Positive kernels for the spin-½ chain with Heisenberg couplings 2/(r(r + 1)) and short-range Ising bonds

Each site n ∈ ℤ has a spin Sₙ of length ½ (ħ = 1), and

H = Σₙ Σᵣ J(r) Sₙ·Sₙ₊ᵣ + Σₙ [−0.5 SᶻₙSᶻₙ₊₁],

with J(r) = 2/(r(r + 1)) for every r ≥ 1. Bound the ground-state energy per site, e, with no cut-off on the range.

Bounds are rounded outwards (lower ones down, upper ones up), and each term of a lower bound, such as the self-energy, is rounded down. Gaps and percentages come from the printed numbers.

For a block of ℓ adjacent spins with total spin T, let Q(ℓ) = T² ≥ 0. Summed over positions, it holds each pair at distance r < ℓ with weight 2(ℓ − r), and each Sₙ² with weight ℓ. Since J = 1, 1/3, 1/6, 1/10, 1/15, 1/21, … is convex, the numbers a(ℓ) = [J(ℓ − 1) − 2J(ℓ) + J(ℓ + 1)]/2 are positive: a(4) = 1/60, a(5) = 1/140, a(6) = 1/280, a(7) = 1/504, …. Per site, the sum of a(ℓ)Q(ℓ) over ℓ ≥ 4 is ½G(0) Sₙ² + Σᵣ G(r) Sₙ·Sₙ₊ᵣ, where G equals J for r ≥ 3 and continues inwards along a straight line, G(2) = 7/30, G(1) = 3/10 and G(0) = 11/30. G is called a positive kernel because this operator is nonnegative. Odd blocks have half-integer spin and Q ≥ 3/4, so it is even at least (3/4)[a(5) + a(7) + …] ≥ 0.0080.

Taking that operator out of H leaves J − G = 7/10 at r = 1 and 1/10 at r = 2, the short-range terms, and the self-energy −(11/60) Sₙ² = −11/80. Apart from that constant, this is the sum of the translates of

K = (7/20) (S₁·S₂ + S₂·S₃) + (1/10) S₁·S₃ − (1/4) (Sᶻ₁Sᶻ₂ + Sᶻ₂Sᶻ₃),

and so at least K's lowest level per site. The sectors of K begin at −3√11/40 ≈ −0.24875 for total Sᶻ = ±½ (3 states) and 0.075 for ±3/2 (1). So e ≥ −0.2488 − 0.1375 + 0.008 = −0.3783.

A matrix-product state of bond dimension 24, with blocks of over 49 spins bounded piecewise by Cauchy–Schwarz, gives e ≤ −0.333. It has ⟨Q(4)⟩ = 0.78, ⟨Q(5)⟩ = 0.90, ⟨Q(6)⟩ = 0.88, ⟨Q(7)⟩ = 0.97 and ⟨Q(12)⟩ = 1.07. Its Σ a(ℓ)[⟨Q(ℓ)⟩ − min Q(ℓ)] over 4 ≤ ℓ ≤ 49 is 0.0206, which is 45% of the gap from −0.333 down to −0.3783.

Using only blocks with ℓ ≥ 6 gives G(0), …, G(4) ≈ 0.1619, 0.1429, 0.1238, 0.1048, 0.0857, so J − G ≈ 0.8571, 0.2095, 0.0619, 0.0143. Sharing each remaining term unevenly among its copies on five spins gives

K = 0.12 S₁·S₂ + 0.30855 S₂·S₃ + 0.30855 S₃·S₄ + 0.12 S₄·S₅ + 0.02 S₁·S₃ + 0.1695 S₂·S₄ + 0.02 S₃·S₅ + 0.03095 S₁·S₄ + 0.03095 S₂·S₅ + 0.0143 S₁·S₅ − 0.08 Sᶻ₁Sᶻ₂ − 0.17 Sᶻ₂Sᶻ₃ − 0.17 Sᶻ₃Sᶻ₄ − 0.08 Sᶻ₄Sᶻ₅.

The sectors of K begin at −0.29654 for total Sᶻ = ±½, −0.196 for ±3/2 and 0.1607 for ±5/2. So e ≥ −0.2966 − 0.0608 (self-energy) + 0.0027 (odd blocks) − 0.0001 (rounding of the couplings) = −0.3548.

Below, couplings that fit in a cluster are bounded by minimizing over density matrices with equal left and right marginals. The longer ones are each set to their least value, −0.75 J(r), or absorbed in a kernel that equals J at those distances. It is the straight line, or an optimized one that may hold any squares of weighted sums of 25 adjacent spins and reweight the odd blocks. A gap is the distance to −0.333 as a fraction of |e| ≈ 0.333.

spins | ΣJ beyond the cluster | bond by bond | gap | straight line | gap | optimized | gap | its time
3 | 0.67 | −0.839 | 152% | −0.3782 | 14% | −0.376 | 13% | 0.08 s
4 | 0.50 | −0.796 | 139% | −0.37701 | 13% | −0.375 | 13% | 0.1 s
5 | 0.40 | −0.643 | 93% | −0.3545 | 6.5% | −0.354 | 6.3% | 0.1 s
6 | 0.33 | −0.624 | 87% | −0.3542 | 6.4% | −0.354 | 6.3% | 0.1 s
7 | 0.29 | −0.555 | 67% | −0.346 | 3.9% | −0.345 | 3.6% | 0.5 s
8 | 0.25 | −0.545 | 64% | −0.346 | 3.9% | −0.345 | 3.6% | 3 s

Altogether −0.345 ≤ e ≤ −0.333. The lower bound comes from the table's optimized entry for eight spins, by a separate certificate that is not printed. On eight spins the optimized kernel leaves a gap of 0.012, 18 times smaller than the 0.212 from bounding far bonds one by one. The kernels there, and the uncertified means of Sₙ·Sₙ₊ᵣ, are:

r | J | straight-line G | optimized G | mean with the optimized G | in the trial state
0 | – | 0.072 | 0.072 | – | –
1 | 1.0 | 0.067 | 0.068 | −0.450 | −0.436
2 | 0.33 | 0.061 | 0.064 | 0.184 | 0.164
3 | 0.17 | 0.056 | 0.059 | −0.171 | −0.129
4 | 0.10 | 0.050 | 0.053 | 0.138 | 0.088
5 | 0.067 | 0.044 | 0.047 | −0.171 | −0.076
6 | 0.048 | 0.039 | 0.041 | 0.184 | 0.060
7 | 0.036 | 0.033 | 0.035 | −0.450 | −0.054